Completing the square for a quadratic-plus-quartic potential on the line

(a) A particle on the line has H = −d²/dx² + V with V = x⁴/4 + x²/4 (ħ²/2m = 1). E₀ is its lowest energy. Bound E₀ from below by factorizing H, and from above by a trial state.
(b) As in (a), with V = x⁴ + x²/4.
(c) As in (a), with V = 9x⁴ + x²/4.

Bounds are rounded outwards (lower ones down, upper ones up). Gaps, and the percentages by which bounds miss, come from the rounded numbers as printed.

(a) The ground state has no node, so work among even states. By symmetry all formulas are written for x > 0.

For real W(x), integrating ‖ψ′ + Wψ‖² by parts gives H = A†A + U, with A = d/dx + W and U = V + W′ − W² (W(0) = 0 leaves no boundary term). As A†A ≥ 0, E₀ ≥ inf U, and a number lies under U if the difference can be written with no negative term.

With W = ax, U = x⁴/4 + (1/4 − a²)x² + a, and inf U is largest near a = 0.761. For W = 3x/4,
  W′ = 3/4 and W² = 9x²/16
  U = x⁴/4 − 5x²/16 + 3/4
  U − 167/256 = x⁴/4 − 5x²/16 + 25/256 = (1/4)(x² − 5/8)² ≥ 0
so E₀ ≥ 167/256 > 0.65234.

With W = bx² + ax, U = (1/4 − b²)x⁴ − 2abx³ + (1/4 − a²)x² + 2bx + a, and inf U is largest near a = 0.743 and b = 0.147. For W = x²/8 + 3x/4,
  W′ = x/4 + 3/4 and W² = x⁴/64 + 3x³/16 + 9x²/16
  U = 15x⁴/64 − 3x³/16 − 5x²/16 + x/4 + 3/4
  U − 47/64 = 15x⁴/64 − 3x³/16 − 5x²/16 + x/4 + 1/64 = (x − 1)²(15x²/64 + 9x/32 + 1/64) ≥ 0
so E₀ ≥ 47/64 > 0.73437.

Upper bound. The mean energy of any trial state is at least E₀. The state ψ = e^(−ax²/2) has ⟨xⁿ⁺²⟩/⟨xⁿ⟩ = (n + 1)/(2a), and kinetic energy a/2. So ⟨H⟩ = a/2 + 3/(16a²) + 1/(8a), which has a minimum near a = 1.00, and a = 1 gives E₀ ≤ 1/2 + 3/16 + 1/8 = 13/16 = 0.8125.

A more flexible state does better. Take ψ = (1 + 3x²/8)φ with φ = e^(−3x²/4), so that ψ′/φ = −9x³/16 − 3x/4. Averaging over the normalized φ², ⟨xⁿ⁺²⟩/⟨xⁿ⟩ = (n + 1)/3, so ⟨x²⟩ = 1/3, ⟨x⁴⟩ = 1/3, ⟨x⁶⟩ = 5/9 and ⟨x⁸⟩ = 35/27. Then
  norm = ⟨9x⁴/64 + 3x²/4 + 1⟩ = 3/64 + 1/4 + 1 = 83/64
  kinetic = ⟨81x⁶/256 + 27x⁴/32 + 9x²/16⟩ = 45/256 + 9/32 + 3/16 = 165/256
  potential = ⟨9x⁸/256 + 57x⁶/256 + 7x⁴/16 + x²/4⟩ = 35/768 + 95/768 + 7/48 + 1/12 = 51/128
and E₀ ≤ (165/256 + 51/128)/(83/64) = 267/332 < 0.80422.

So 0.73437 ≤ E₀ ≤ 0.80422, a gap of 8.7% of the zero-point energy. Numerically (uncertified) E₀ ≈ 0.803771. On the same scale the lower bounds 0.65234 and 0.73437 miss it by 19% and 8.6%, and the upper bounds 0.81250 and 0.80422 by 1.1% and 0.056%. In the numerical state, and for the last W, ⟨A†A⟩ makes up 8% of E₀ − 47/64 and ⟨U − 47/64⟩ the other 92%.

(b) With W = ax, U = x⁴ + (1/4 − a²)x² + a, and inf U is largest near a = 1.08. For W = x,
  W′ = 1 and W² = x²
  U = x⁴ − 3x²/4 + 1
  U − 55/64 = x⁴ − 3x²/4 + 9/64 = (x² − 3/8)² ≥ 0
so E₀ ≥ 55/64 > 0.859.

With W = bx² + ax, U = (1 − b²)x⁴ − 2abx³ + (1/4 − a²)x² + 2bx + a, and inf U is largest near a = 1.04 and b = 0.327. For W = 7x²/20 + 21x/20,
  W′ = 7x/10 + 21/20 and W² = 49x⁴/400 + 147x³/200 + 441x²/400
  U = 351x⁴/400 − 147x³/200 − 341x²/400 + 7x/10 + 21/20
  U − 51/50 = x(x − 11/12)²(351x/400 + 699/800) + (77/6400)(x − 3/2)² + 73x/38400 + 3/1024 ≥ 0
so E₀ ≥ 51/50 = 1.02.

Upper bound. The state ψ = e^(−ax²/2) has ⟨xⁿ⁺²⟩/⟨xⁿ⟩ = (n + 1)/(2a), and kinetic energy a/2. So ⟨H⟩ = a/2 + 3/(4a²) + 1/(8a), which has a minimum near a = 1.50, and a = 3/2 gives E₀ ≤ 3/4 + 1/3 + 1/12 = 7/6 < 1.167.

A more flexible state does better. Take ψ = (1 + 2x²/3)φ with φ = e^(−7x²/6), so that ψ′/φ = −14x³/9 − x. Averaging over the normalized φ², ⟨xⁿ⁺²⟩/⟨xⁿ⟩ = 3(n + 1)/14, so ⟨x²⟩ = 3/14, ⟨x⁴⟩ = 27/196, ⟨x⁶⟩ = 405/2744 and ⟨x⁸⟩ = 1215/5488. Then
  norm = ⟨4x⁴/9 + 4x²/3 + 1⟩ = 3/49 + 2/7 + 1 = 66/49
  kinetic = ⟨196x⁶/81 + 28x⁴/9 + x²⟩ = 5/14 + 3/7 + 3/14 = 1
  potential = ⟨4x⁸/9 + 13x⁶/9 + 4x⁴/3 + x²/4⟩ = 135/1372 + 585/2744 + 9/49 + 3/56 = 753/1372
and E₀ ≤ (1 + 753/1372)/(66/49) = 2125/1848 < 1.150.

So 1.020 ≤ E₀ ≤ 1.150, a gap of 11% of the zero-point energy. Numerically (uncertified) E₀ ≈ 1.1488. On the same scale the lower bounds 0.859 and 1.020 miss it by 25% and 11%, and the upper bounds 1.167 and 1.150 by 1.6% and 0.10%. In the numerical state, and for the last W, ⟨A†A⟩ makes up 3% of E₀ − 51/50 and ⟨U − 51/50⟩ the other 97%.

(c) With W = ax, U = 9x⁴ + (1/4 − a²)x² + a, and inf U is largest near a = 2.12. For W = 2x,
  W′ = 2 and W² = 4x²
  U = 9x⁴ − 15x²/4 + 2
  U − 8/5 = 9x⁴ − 15x²/4 + 2/5 = 9(x² − 5/24)² + 3/320 ≥ 0
so E₀ ≥ 8/5 = 1.6.

With W = bx² + ax, U = (9 − b²)x⁴ − 2abx³ + (1/4 − a²)x² + 2bx + a, and inf U is largest near a = 2.01 and b = 1.04. For W = x² + 2x,
  W′ = 2x + 2 and W² = x⁴ + 4x³ + 4x²
  U = 8x⁴ − 4x³ − 15x²/4 + 2x + 2
  U − 2 = 8x⁴ − 4x³ − 15x²/4 + 2x = x(x − 3/5)²(8x + 50/9) + 2x³/45 + 11x²/300 ≥ 0
so E₀ ≥ 2.

Upper bound. The state ψ = e^(−ax²/2) has ⟨xⁿ⁺²⟩/⟨xⁿ⟩ = (n + 1)/(2a), and kinetic energy a/2. So ⟨H⟩ = a/2 + 27/(4a²) + 1/(8a), which has a minimum near a = 3.03, and a = 3 gives E₀ ≤ 3/2 + 3/4 + 1/24 = 55/24 < 2.292.

A more flexible state does better. Take ψ = (1 + 6x²/5)φ with φ = e^(−9x²/4), so that ψ′/φ = −27x³/5 − 21x/10. Averaging over the normalized φ², ⟨xⁿ⁺²⟩/⟨xⁿ⟩ = (n + 1)/9, so ⟨x²⟩ = 1/9, ⟨x⁴⟩ = 1/27, ⟨x⁶⟩ = 5/243 and ⟨x⁸⟩ = 35/2187. Then
  norm = ⟨36x⁴/25 + 12x²/5 + 1⟩ = 4/75 + 4/15 + 1 = 33/25
  kinetic = ⟨729x⁶/25 + 567x⁴/25 + 441x²/100⟩ = 3/5 + 21/25 + 49/100 = 193/100
  potential = ⟨324x⁸/25 + 549x⁶/25 + 48x⁴/5 + x²/4⟩ = 28/135 + 61/135 + 16/45 + 1/36 = 563/540
and E₀ ≤ (193/100 + 563/540)/(33/25) = 4013/1782 < 2.252.

So 2.000 ≤ E₀ ≤ 2.252, a gap of 11% of the zero-point energy. Numerically (uncertified) E₀ ≈ 2.2489. On the same scale the lower bounds 1.600 and 2.000 miss it by 29% and 11%, and the upper bounds 2.292 and 2.252 by 1.9% and 0.14%. In the numerical state, and for the last W, ⟨A†A⟩ makes up 8% of E₀ − 2 and ⟨U − 2⟩ the other 92%.